Where Temple's bound loses for ¹Σ⁺, ³Σ⁺ and ³Π in LiH₃⁴⁺ (line, R = 2.5 bohr)

Two electrons move in the continuum around fixed nuclei: H(1), Li, H(2) and H(3) lie on a line in that order, with spacing R, where R = 2.5. In atomic units Ĥ = h₁ + h₂ + 1/r₁₂, with h = −∇²/2 − 1/r_H(1) − 3/r_Li − 1/r_H(2) − 1/r_H(3). Energies omit the nuclear repulsion, 1/2.5 + 2·3/2.5 + 1/5 + 3/5 + 1/7.5 ≈ 3.733. The point group is C∞v, of whose rotations about the z axis only multiples of 45° are used to sort the states. In each of the sectors ¹Σ⁺ (totally symmetric), ³Σ⁺ and ³Π (transforming like x), the levels are E₀ ≤ E₁ ≤ …, with each multiplet counted once. How is a trial function's residual spread over kinetic energy, and what does weighting it gain?

Bounds are rounded outwards (lower ones and ρ down, upper ones up), and gaps and percentages come from the printed numbers. Gaps, w and w·m are rounded up, and shares of ‖r‖² down.

Certified lower bounds on the levels of h include −5.502 (1σ), −2.388 (2σ), −2.211 (3σ), −2.050 (1π), −1.804 (4σ), −1.423 (2π) and −1.218 (3π). Their sums bound the levels of Ĥ, as the repulsion is positive. Bazley's projection, 1/r₁₂ ≥ (Q r₁₂ Q)⁻¹ with Q spanned by the pairs of 25 orbitals, restores part of it:

sector | some low configurations without repulsion | Bazley's E₀ ≥ | Bazley's E₁ ≥
¹Σ⁺ | (1σ)² −11.004, 1σ 2σ −7.890, 1σ 3σ −7.713 | −9.434 | −7.379
³Σ⁺ | 1σ 2σ −7.890, 1σ 3σ −7.713, 1σ 4σ −7.306 | −7.399 | −7.196
³Π | 1σ 1π −7.552, 1σ 2π −6.925, 1σ 3π −6.720 | −6.924 | −6.568

For a normalized ψ of K symmetrized correlated Gaussians, λ = ⟨Ĥ⟩ is an upper bound and r = (Ĥ − λ)ψ is the residual. If λ < ρ ≤ E₁, then (Ĥ − E₀)(Ĥ − ρ) ≥ 0, which gives Temple's E₀ ≥ λ − ‖r‖²/(ρ − λ). Even with half its kinetic energy, h is certified to stay above −11.8. So with T the electrons' kinetic energy and any s > 0, Ĥ + c ≥ (T + s)/2 for c = 23.6 + s/2. Dividing the product by Ĥ + c discounts the residual's short wavelengths, and gives the weighted bound E₀ ≥ λ − μ(ρ + c)/(ρ − λ) for a certified μ ≥ 2⟨r|(T + s)⁻¹|r⟩. Both norms are rounded up far enough to cover the rounding of λ.

Both norms come from m(t) = ⟨r|exp(−tT)|r⟩, in which kinetic energies above about 1/t are damped: ‖r‖² = m(0), and μ must be at least 2∫exp(−st)m(t)dt over t > 0. That integrand is convex, so trapezoids overestimate it, and any μ ≥ Σ w·m will do. The weight w is exp(−st) times the lengths of the intervals beside t, with 2/s for the unbounded one. Each sector's first table has m for several bases, and that sum for the largest, all rounded up. Its second compares some smaller bases' gaps with their error, estimated by the height δ of their λ above the best one.

¹Σ⁺ has ρ = −7.379, s = 5 and c = 26.1:

t | m, K = 8 | m, K = 32 | m, K = 128 | w | w·m
0 | 12.2 | 2.14 | 0.445 | 2.00×10⁻⁷ | 8.90×10⁻⁸
2×10⁻⁷ | not computed | not computed | 0.102 | 1.00×10⁻⁶ | 1.02×10⁻⁷
1×10⁻⁶ | not computed | not computed | 0.0162 | 4.80×10⁻⁶ | 7.78×10⁻⁸
5×10⁻⁶ | not computed | not computed | 0.00341 | 1.90×10⁻⁵ | 6.48×10⁻⁸
2×10⁻⁵ | not computed | 0.217 | 0.00132 | 9.50×10⁻⁵ | 1.26×10⁻⁷
0.0001 | 4.37 | 0.0807 | 0.000412 | 0.000480 | 1.98×10⁻⁷
0.0005 | 1.25 | 0.0218 | 0.000110 | 0.00190 | 2.09×10⁻⁷
0.002 | 0.382 | 0.00600 | 2.93×10⁻⁵ | 0.00941 | 2.76×10⁻⁷
0.01 | 0.0825 | 0.00144 | 6.86×10⁻⁶ | 0.0457 | 3.14×10⁻⁷
0.05 | 0.0138 | 0.000320 | 1.38×10⁻⁶ | 0.148 | 2.05×10⁻⁷
0.2 | 0.00318 | 5.59×10⁻⁵ | 2.79×10⁻⁷ | 0.203 | 5.67×10⁻⁸

The sum is at most 1.72×10⁻⁶. With μ = 1.72×10⁻⁶ and λ = −9.2812781 the gap is 1.72×10⁻⁶·18.721/1.9022781 ≤ 0.0000170, against Temple's 0.445/1.9022781 ≤ 0.234. So E₀ ∈ [−9.2812951, −9.2812781].

K | λ | δ | ‖r‖² | μ | Temple gap/δ | weighted gap/δ
1 | −8.507 | 0.774 | 40.4 | 1.35 | 46 | 29
2 | −9.089 | 0.192 | 35.9 | 0.395 | 109 | 23
4 | −9.234 | 0.0473 | 23.0 | 0.107 | 262 | 23
16 | −9.2801 | 0.00118 | 5.59 | 0.00210 | 2492 | 18
32 | −9.28115 | 0.000128 | 2.14 | 0.000326 | 8789 | 25

³Σ⁺ has ρ = −7.196, s = 5 and c = 26.1:

t | m, K = 16 | m, K = 64 | m, K = 256 | w | w·m
0 | 5.24 | 1.61 | 0.335 | 1.00×10⁻⁶ | 3.35×10⁻⁷
1×10⁻⁶ | not computed | not computed | 0.0294 | 5.00×10⁻⁶ | 1.47×10⁻⁷
5×10⁻⁶ | not computed | not computed | 0.00831 | 1.90×10⁻⁵ | 1.58×10⁻⁷
2×10⁻⁵ | not computed | 0.246 | 0.00287 | 9.50×10⁻⁵ | 2.73×10⁻⁷
0.0001 | 1.28 | 0.104 | 0.000868 | 0.000480 | 4.17×10⁻⁷
0.0005 | 0.590 | 0.0291 | 0.000238 | 0.00190 | 4.53×10⁻⁷
0.002 | 0.326 | 0.0102 | 8.35×10⁻⁵ | 0.00941 | 7.86×10⁻⁷
0.01 | 0.0967 | 0.00250 | 2.22×10⁻⁵ | 0.0457 | 1.02×10⁻⁶
0.05 | 0.0193 | 0.000515 | 4.87×10⁻⁶ | 0.148 | 7.21×10⁻⁷
0.2 | 0.00401 | 0.000102 | 7.88×10⁻⁷ | 0.203 | 1.60×10⁻⁷

The sum is at most 4.47×10⁻⁶. With μ = 4.47×10⁻⁶ and λ = −7.392110 the gap is 4.47×10⁻⁶·18.904/0.196110 ≤ 0.000431, against Temple's 0.335/0.196110 ≤ 1.71. So E₀ ∈ [−7.392541, −7.392110].

K | λ | δ | ‖r‖² | μ | Temple gap/δ | weighted gap/δ
4 | −7.318 | 0.0741 | 16.9 | 0.0970 | 1869 | 203
8 | −7.359 | 0.0331 | 8.58 | 0.0331 | 1590 | 116
16 | −7.382 | 0.0101 | 5.24 | 0.0135 | 2789 | 136
32 | −7.3903 | 0.00181 | 3.86 | 0.00383 | 10976 | 206

³Π has ρ = −6.568, s = 5 and c = 26.1 (its Gaussians also reach ³Φ, which Bazley's bound puts above −6.502):

t | m, K = 16 | m, K = 64 | m, K = 256 | w | w·m
0 | 5.13 | 0.855 | 0.552 | 5.00×10⁻⁶ | 2.76×10⁻⁶
5×10⁻⁶ | not computed | not computed | 0.0273 | 2.00×10⁻⁵ | 5.46×10⁻⁷
2×10⁻⁵ | not computed | 0.0558 | 0.00711 | 9.50×10⁻⁵ | 6.76×10⁻⁷
0.0001 | 1.08 | 0.0213 | 0.00214 | 0.000480 | 1.03×10⁻⁶
0.0005 | 0.275 | 0.00720 | 0.000792 | 0.00190 | 1.51×10⁻⁶
0.002 | 0.0950 | 0.00270 | 0.000312 | 0.00941 | 2.94×10⁻⁶
0.01 | 0.0265 | 0.000912 | 9.90×10⁻⁵ | 0.0457 | 4.53×10⁻⁶
0.05 | 0.00821 | 0.000233 | 2.61×10⁻⁵ | 0.148 | 3.87×10⁻⁶
0.2 | 0.00197 | 4.87×10⁻⁵ | 5.84×10⁻⁶ | 0.203 | 1.19×10⁻⁶

The sum is at most 1.91×10⁻⁵. With μ = 1.91×10⁻⁵ and λ = −6.90841 the gap is 1.91×10⁻⁵·19.532/0.34041 ≤ 0.00110, against Temple's 0.552/0.34041 ≤ 1.63. So E₀ ∈ [−6.90951, −6.90841].

K | λ | δ | ‖r‖² | μ | Temple gap/δ | weighted gap/δ
2 | −6.720 | 0.188 | 22.8 | 0.308 | 798 | 211
4 | −6.853 | 0.0554 | 16.4 | 0.0861 | 1039 | 107
8 | −6.891 | 0.0174 | 8.83 | 0.0159 | 1571 | 55

At most 2.72 m(t) of ‖r‖² can lie at kinetic energies T < 1/t, so the rest lies higher. That share is shown for the largest basis, using a lower bound on its ‖r‖². The table also gives the factors by which the error and the two norms fall as K grows, and the enclosure's width relative to the ionization energy (the ion's ground energy, from a separate trial function, less this level's upper bound: −5.500 + 9.281 = 3.781 for ¹Σ⁺, −5.500 + 7.392 = 1.892 for ³Σ⁺, −5.500 + 6.908 = 1.408 for ³Π).

sector | share of ‖r‖² | K | δ falls by | μ by | ‖r‖² by | width | seconds for the largest basis
¹Σ⁺ | 1 − 2.72·0.0162/0.443 ≥ 90% at T > 1000000 | 4 → 32 | 370 | 328 | 11 | 0.00045% | 19
³Σ⁺ | 1 − 2.72·0.0294/0.334 ≥ 76% at T > 1000000 | 8 → 32 | 18 | 8.6 | 2.2 | 0.023% | 60
³Π | 1 − 2.72·0.0273/0.550 ≥ 86% at T > 200000 | 2 → 8 | 11 | 19 | 2.6 | 0.078% | 89